The best order of 6 unequal ions in a linear harmonic trap

6 classical particles move on the x axis: 2 of kind A (charge q = 1, trap energy 0.5x²), 3 of kind B (charge q = 4, trap energy 0.5x²) and 1 of kind C (charge q = 9, trap energy 0.5x²). A pair at distance r adds qq′/r. Find the order in the ground state, and enclose its energy E₀.

Bounds, including the cost of other orders, are rounded outwards (lower ones down, upper ones up), and the closest rival's energy down and its slack up. Percentages come from the printed bounds.

Clusters first. Write each trap energy as kx²/2. The k total 6, so Lagrange's identity bounds the trap energy below by Σ_pairs kk′r²/12, and each pair can be minimized alone.
pair | number | energy | best r | minimum
AA | 1 | (1/12)r² + 1/r | 1.817 | 0.8255
AB | 6 | (1/12)r² + 4/r | 2.884 | 2.0801
AC | 2 | (1/12)r² + 9/r | 3.78 | 3.5717
BB | 3 | (1/12)r² + 16/r | 4.579 | 5.2415
BC | 3 | (1/12)r² + 36/r | 6 | 9.0000
So E₀ ≥ 63.17. The sum of a triple's three such pair energies has the minimum (certified as below) AAB 5.2768 (×3), AAC 8.2614 (×1), BAB 9.5244 (×6), BAC 14.6893 (×6), BBB 17.5441 (×1), BBC 25.0807 (×3). Each pair lies in 4 triples, and dividing the total by 4 gives E₀ ≥ 65.54. The 15 clusters of 4, divided by 6, give 69.09. The 6 clusters of 5, divided by 4, give 72.53.

In a fixed order each pair energy is convex in x′ − x, so it lies above its tangent at trial positions, a constant force qq′/r². The particles then decouple. With G the net force on one from the others, minimizing kx²/2 − Gx gives E ≥ E_trial − Σ (kx − G)²/(2k) for that whole order. Take BBAABC at −4.29, −1.96, −0.55, 0.22, 1.59, 4.98. For each later particle, a row gives the distance, the pair energy and the force on that particle.
B₁ | 2.33, 6.86695, 2.9472 | 3.74, 1.06952, 0.286 | 4.51, 0.88692, 0.1967 | 5.88, 2.72109, 0.4628 | 9.27, 3.8835, 0.4189
B₂ | 1.41, 2.83688, 2.012 | 2.18, 1.83486, 0.8417 | 3.55, 4.50704, 1.2696 | 6.94, 5.18732, 0.7475
A₃ | 0.77, 1.2987, 1.6866 | 2.14, 1.86916, 0.8734 | 5.53, 1.62749, 0.2943
A₄ | 1.37, 2.91971, 2.1312 | 4.76, 1.89076, 0.3972
B₅ | 3.39, 10.61947, 3.1326
particle | G | kx | slack
B₁ | −4.3116 | −4.29 | 0.00023
B₂ | −1.9236 | −1.96 | 0.00066
A₃ | −0.5563 | −0.55 | 2.0×10⁻⁵
A₄ | 0.1966 | 0.22 | 0.00027
B₅ | 1.6044 | 1.59 | 0.00010
C₆ | 4.9905 | 4.98 | 5.5×10⁻⁵
The rows' pair energies sum to 15.42798 + 14.3661 + 4.79535 + 4.81047 + 10.61947, and the trap adds 24.96255. The minimum for BBAABC is therefore in [74.9805, 74.9820].

trial for BBAABC | lower | upper | gap/E₀
equal spacing 1.9 from −4.75, matched to the equilibrium | −13 | 85 | 131%
equilibrium rounded to 0.1 | 74.57 | 75.02 | 0.60%
equilibrium rounded to 0.01 | 74.9805 | 74.9820 | 0.0020%
equilibrium rounded to 0.001 | 74.981711 | 74.981750 | 5.2×10⁻⁵%
Measured from the final upper bound, the cluster bounds leave 16%, 13%, 7.9% and 3.3%.

The closest rival, BBABAC, taken at −4.4, −2.1, −0.7, 0.6, 1.9, 4.7, has the unbalanced forces −0.092, −0.14, 0.21, 0.093, −0.182, 0.111, so it can't go below its energy less its slack, 76.265 − 0.064 = 76.201. Certifying all 30 orders (up to reflection) at their equilibria, in interval arithmetic, took 0.08 s. The table has the lowest 14 and the highest two.
rank | order | spacings | E, at least
1 | BBAABC | 2.34, 1.41, 0.77, 1.37, 3.39 | 74.981746
2 | BBABAC | 2.31, 1.44, 1.28, 1.27, 2.85 | 76.25
3 | BBBAAC | 2.29, 2.01, 1.23, 0.80, 2.82 | 76.57
4 | BABABC | 1.84, 1.20, 1.31, 1.42, 3.38 | 76.87
5 | BAABBC | 1.83, 0.76, 1.17, 2.00, 3.35 | 77.80
6 | BABBAC | 1.83, 1.18, 1.91, 1.25, 2.85 | 78.47
7 | BBAACB | 2.33, 1.44, 0.79, 1.98, 2.92 | 81.39
8 | ABBABC | 1.12, 1.93, 1.29, 1.42, 3.36 | 81.90
9 | ABABBC | 1.14, 1.41, 1.21, 2.00, 3.34 | 82.50
10 | BABACB | 1.85, 1.19, 1.35, 2.04, 2.89 | 83.58
11 | ABBBAC | 1.10, 1.91, 1.90, 1.23, 2.85 | 83.67
12 | BAABCB | 1.83, 0.76, 1.15, 2.69, 2.85 | 84.82
13 | BACABB | 1.94, 1.65, 1.83, 1.52, 2.29 | 85.07
14 | AABBBC | 0.76, 1.05, 1.84, 1.99, 3.32 | 85.52
29 | AABCBB | 0.75, 1.02, 2.42, 2.57, 2.22 | 95.29
30 | ABBCBA | 1.06, 1.87, 2.51, 2.44, 1.05 | 99.61
The first equilibrium's energy is at most 74.981747. So 74.981746 ≤ E₀ ≤ 74.981747, and the ground state is BBAABC. Any inequivalent order costs at least 1.2 more, about 1.6% of E₀.